Zero-point isotope shift between ⁸⁵Rb⁷⁹Br and ⁸⁵Rb⁸¹Br

The ¹Σ⁺ state of ⁸⁵Rb⁷⁹Br, not rotating, is modelled in cm⁻¹ on the whole line by

H = −0.498689 d²/dx² + V, V = 13600y² − 200y³ + 1100y⁴ − 700y⁵, y = 1 − e⁻ˣ < 1.

Here x = 1.1(r − 3.026) for a bond length r in Å, and the reduced mass 40.9027 u gives the kinetic coefficient K = 0.498689. V was fitted to CCSD(T)/def2-TZVPP energies from 2.77 to 3.41 Å (rms error 0.7 cm⁻¹ about its unrounded minimum) and made to keep a single well outside that range; the rounded numbers define H.

For ⁸⁵Rb⁸¹Br (reduced mass 41.433 u) V is the same and K = 0.492306. With E(K) the lowest eigenvalue, bound Δ = E(0.498689) − E(0.492306), and the rms spread of r in ⁸⁵Rb⁷⁹Br. All claims are about this model, not about experiment.

Bounds, including derived ones and any figure marked "at least", are rounded outwards (lower ones down, upper ones up). Percentages of Δ come from the printed bounds, and ⟨V⟩ is the printed upper bound less the kinetic energy.

Sturm's theorem gives V ≥ 13595(y − 2×10⁻⁵)² − 0.008, a Morse curve, so at each K used below

E(K) ≥ 0.99998√(13595K) − K/4 − 0.008.

This is 82.2044 for ⁸⁵Rb⁷⁹Br and 81.6774 for ⁸⁵Rb⁸¹Br. The state exp(−px − be⁻ˣ) has kinetic energy Kp/2. For ⁸⁵Rb⁷⁹Br, p = 164.79 and b = 165.3 give 41.0894802 and ⟨V⟩ ≈ 41.1681467, so E ≤ 82.2576269, with energy variance 0.01346. For ⁸⁵Rb⁸¹Br, p = 165.79 and b = 166.3 give 40.8097059 and ⟨V⟩ ≈ 40.9204089, so E ≤ 81.7301148, with energy variance 0.01376. From V ≥ 13600y² − 1, the next levels are at least 244.9 and 243.3. Temple's inequality subtracts 0.01346/162.64 and 0.01376/161.57, leaving the lower bounds 82.2575441 and 81.7300295.

Subtracting gives 0.47 ≤ Δ ≤ 0.59 with the Morse bound. But H is linear in K, so E(K) is concave, and the slope Δ/0.006383 lies between those of chords reaching a distance h further out on either side, to fictitious masses. Errors in E are then multiplied by 0.006383/h, while curvature costs more as h grows. With h = 0.02, the Morse formula gives E(0.518689) ≥ 83.8343 and E(0.472306) ≥ 80.0034, so

(83.8343 − 82.2576269)/0.02 ≤ Δ/0.006383 ≤ (81.7301148 − 80.0034)/0.02, or 0.503 ≤ Δ ≤ 0.552.

The table repeats this with three grades of bound on E, each also calculated at the fictitious masses. The last multiplies the trial state by a sextic in y (5 ms per mass), which gives [82.2576001, 82.2576002] and [81.7300887, 81.7300888] for the two real ones.

Δ from | Morse | Temple | Temple, 7 functions
subtraction | [0.47, 0.59] | [0.52742, 0.52760] | [0.5275113, 0.5275115]
h = 0.2 | [0.47, 0.60] | [0.48, 0.60] | [0.48, 0.60]
h = 0.07 | [0.503, 0.554] | [0.508, 0.550] | [0.508, 0.550]
h = 0.02 | [0.503, 0.552] | [0.520, 0.535] | [0.520, 0.535]
h = 0.005 | [0.45, 0.60] | [0.5243, 0.5307] | [0.5244, 0.5306]
h = 0.001 | [0.18, 0.87] | [0.5248, 0.5301] | [0.5255, 0.5295]

With the Morse bound, chords at h = 0.02 narrow the width from 23% of Δ to 9.3%. With Temple's, subtraction (0.034% of Δ) beats the best chords (1.0%, at h = 0.001). With 7 functions, subtraction (3.8×10⁻⁵% of Δ) beats the best chords (0.76%, at h = 0.001). The table's best ends give 0.5275113 ≤ Δ ≤ 0.5275115 cm⁻¹. The harmonic rule √13600·(√0.498689 − √0.492306) = 0.528744 is too high by at least 0.0012; less the Morse term 0.006383/4 it is 0.527148, too low by at least 0.00036.

The slope dE/dK is ⟨−d²/dx²⟩. Chords to K = 0.498689 ± 0.0005, with 11 functions, put it between 82.356 and 82.398, so Heisenberg's inequality gives Var x ≥ 1/(4·82.398). In the other direction, the sum rule Σₙ(Eₙ − E₀)|x₀ₙ|² = 0.498689 gives Var x ≤ 0.498689/(E₁ − E₀). From V ≥ 13600y² − 1, E₂ ≥ 407, and Lehmann's method with 10 functions proves E₁ − E₀ ≥ 163.807. Dividing by the scale 1.1 Å⁻¹, the rms spread of r in ⁸⁵Rb⁷⁹Br lies in [5.0074, 5.0160] pm. A grid solution has 5.0120 pm, with 0.31% of the sum rule beyond n = 1 (both uncertified). The harmonic value 5.00225 pm is too low by at least 0.0051 pm.

Gaps and ratios use the printed bounds unless stated. Intermediate decimals and uncertified values are each rounded from full precision, but the Morse term is subtracted from the harmonic rule as printed.